How much frustration a ferromagnet on a four-coordinated tetragonal net survives, J = (−1, −1, J₃)

Spins 1/2 sit on an infinite four-coordinated tetragonal net. Its 3D cell has eight sites (A1 to A8), and A7(−1,0,0) is A7 shifted by (−1,0,0) cells. Each cell's 16 bonds form three symmetry classes:
class 1, J₁ = −1: A1–A3, A2–A4, A5–A7, A6–A8 (making dimers)
class 2, J₂ = −1: A1–A2, A1–A7(−1,0,0), A2–A8(0,0,1), A3–A4(0,1,0), A3–A5, A4–A6, A5–A6(1,1,1), A7–A8 (making chains)
class 3, J₃ > 0: A1–A8(0,1,1), A2–A7, A3–A6, A4–A5(−1,−1,0) (making dimers)
H = Σ J Sᵢ·Sⱼ counts each bond once, with ħ = 1. Bound J₃*, the largest J₃ at which the fully polarized state is a ground state.

Bounds are rounded outwards (lower ones down, upper ones up), and a tiny safety margin can shift even round values. Gaps and percentages come from the printed bounds.

Let p₁, p₂, p₃ average the singlet projector Π = 1/4 − S·S by class. A cell's energy exceeds the polarized state's by 4p₁ + 8p₂ − 4J₃p₃. Three spins obey aΠ₁₂ + bΠ₂₃ ≥ Π₁₃/(1/a + 1/b) for a, b > 0, like conductances in series. The path A1–A7(−1,0,0)–A5(−1,0,0)–A6(0,1,1)–A8(0,1,1) spans a class-3 bond. Sharing each ferromagnetic coupling among that path's symmetry copies gives 1/2 to each of its two class-1 bonds and 1 to each of its two class-2 bonds. So J₃* ≥ 1/(2 × 2 + 2 × 1) = 1/6.

To test magnons of long wavelength, tilt the spins by small angles proportional to u = 0, −2, 4, −4, 3, −5, 1, −1 on A1, A2, A3, A4, A5, A6, A7, A8, growing by 0, 10 and 0 per cell along the axes. A bond's Π is then proportional to (Δu)², and by class Σ(Δu)² is 2 × 2² + 2 × 4² = 40, 4 × 1² + 4 × 2² = 20 and 2 × 3² + 2 × 9² = 180. So J₃* ≤ (40 + 20)/180 = 1/3 < 0.334.

This optimized state lies below the polarized one for J₃ over its entry, by interval arithmetic.
state | J₃* ≤
16 unentangled spins, repeated by (1,1,0) (1,0,1) (0,1,1), with p₃ = 0.50 | 0.383
A search for compact bound states of two, three or four magnons found none that beats one magnon.

Spread the coefficients of 4p₁ + 8p₂ − 4J₃p₃ over a cluster to make an operator W, perhaps with added terms whose weights cancel over equivalent places. If W ≥ 0, then summing its symmetry copies shows that no state lies below the polarized one, so J₃* ≥ J₃. Here are six of 50 clusters tried with tuned weights, each the best trade-off of bound and simplicity in its size range, except IV, picked as a weaker contrast:
I, a pentagon with one of its ten neighbours: A1, A2, A4, A6, A3, A5(−1,−1,−1)
II, A1 with its four neighbours and four further sites: A1, A3, A8(0,1,1), A7(−1,0,0), A2, A5(−1,0,0), A4(0,1,0), A6(0,1,1), A2(0,1,0)
III, A1 with its four neighbours and six further sites: A1, A3, A8(0,1,1), A7(−1,0,0), A2, A5(−1,0,0), A4(0,1,0), A6(0,1,1), A2(0,1,0), A7, A5
IV, a class-3 bond with its six neighbours and four further sites: A1, A8(0,1,1), A3, A6(0,1,1), A2(0,1,0), A7(−1,0,0), A2, A7(0,1,1), A4(0,1,0), A5(−1,0,0), A5, A4(0,1,1)
V, a class-2 bond with its six neighbours and five further sites: A1, A2, A3, A4, A7, A8(0,0,1), A7(−1,0,0), A8(0,1,1), A6, A5, A8, A4(0,1,0), A2(0,1,0)
VI, a class-1 bond with its six neighbours and six further sites: A1, A3, A2, A4(0,1,0), A6, A8(0,1,1), A5, A7(−1,0,0), A7, A5(−1,0,0), A4, A2(0,1,0), A8, A6(0,1,1)
The table has the best J₃ at which a search by Newton's method certified each, to 0.001, with the number of free weights in brackets.
cluster | sites | equal weights | tuned weights | added pair terms | added four-site terms | gap relative to 0.334 | seconds
I | 6 | 0.142 | 0.166 (3) | 0.166 (4) | none free | 50% | 0.2
II | 9 | 0.230 | 0.242 (8) | 0.251 (22) | not run | 25% | 1
III | 11 | 0.180 | 0.251 (11) | 0.259 (32) | not run | 22% | 11
IV | 12 | 0.196 | 0.246 (5) | 0.259 (14) | not run | 22% | 2
V | 13 | 0.161 | 0.253 (13) | 0.269 (48) | not run | 19% | 38
VI | 14 | 0.249 | 0.267 (7) | 0.271 (20) | not run | 19% | 12

At J₃ = 0.26, number the sites of VI from 1 to 14 and share out these weights evenly:
Π, class 1, total 4: 1.1 over 1–2; 1.1 over 3–11, 4–12; 0.8 over 5–13, 6–14; 1 over 7–9, 8–10
Π, class 2, total 8: 2.6 over 1–3, 2–4; 2 over 1–8, 2–7; 1.8 over 5–11, 6–12; 1.6 over 9–13, 10–14
Π, class 3, total −1.04: −0.5 over 1–6, 2–5; −0.54 over 3–9, 4–10
Interval Cholesky factorization proves W ≥ 0.014 outside the polarized multiplet, where it vanishes, so J₃* ≥ 0.26. The table's 0.267 comes from a separate certificate at that J₃, with the weights tuned to seven decimals.

The best lower bound is the table's entry for VI with added pair terms, whose certificate isn't printed. So 0.271 ≤ J₃* ≤ 0.334. Cluster VI closes 62% of the distance from 1/6 to 0.334. No state tried beats the single magnon's 0.334, but the bounds leave room for one.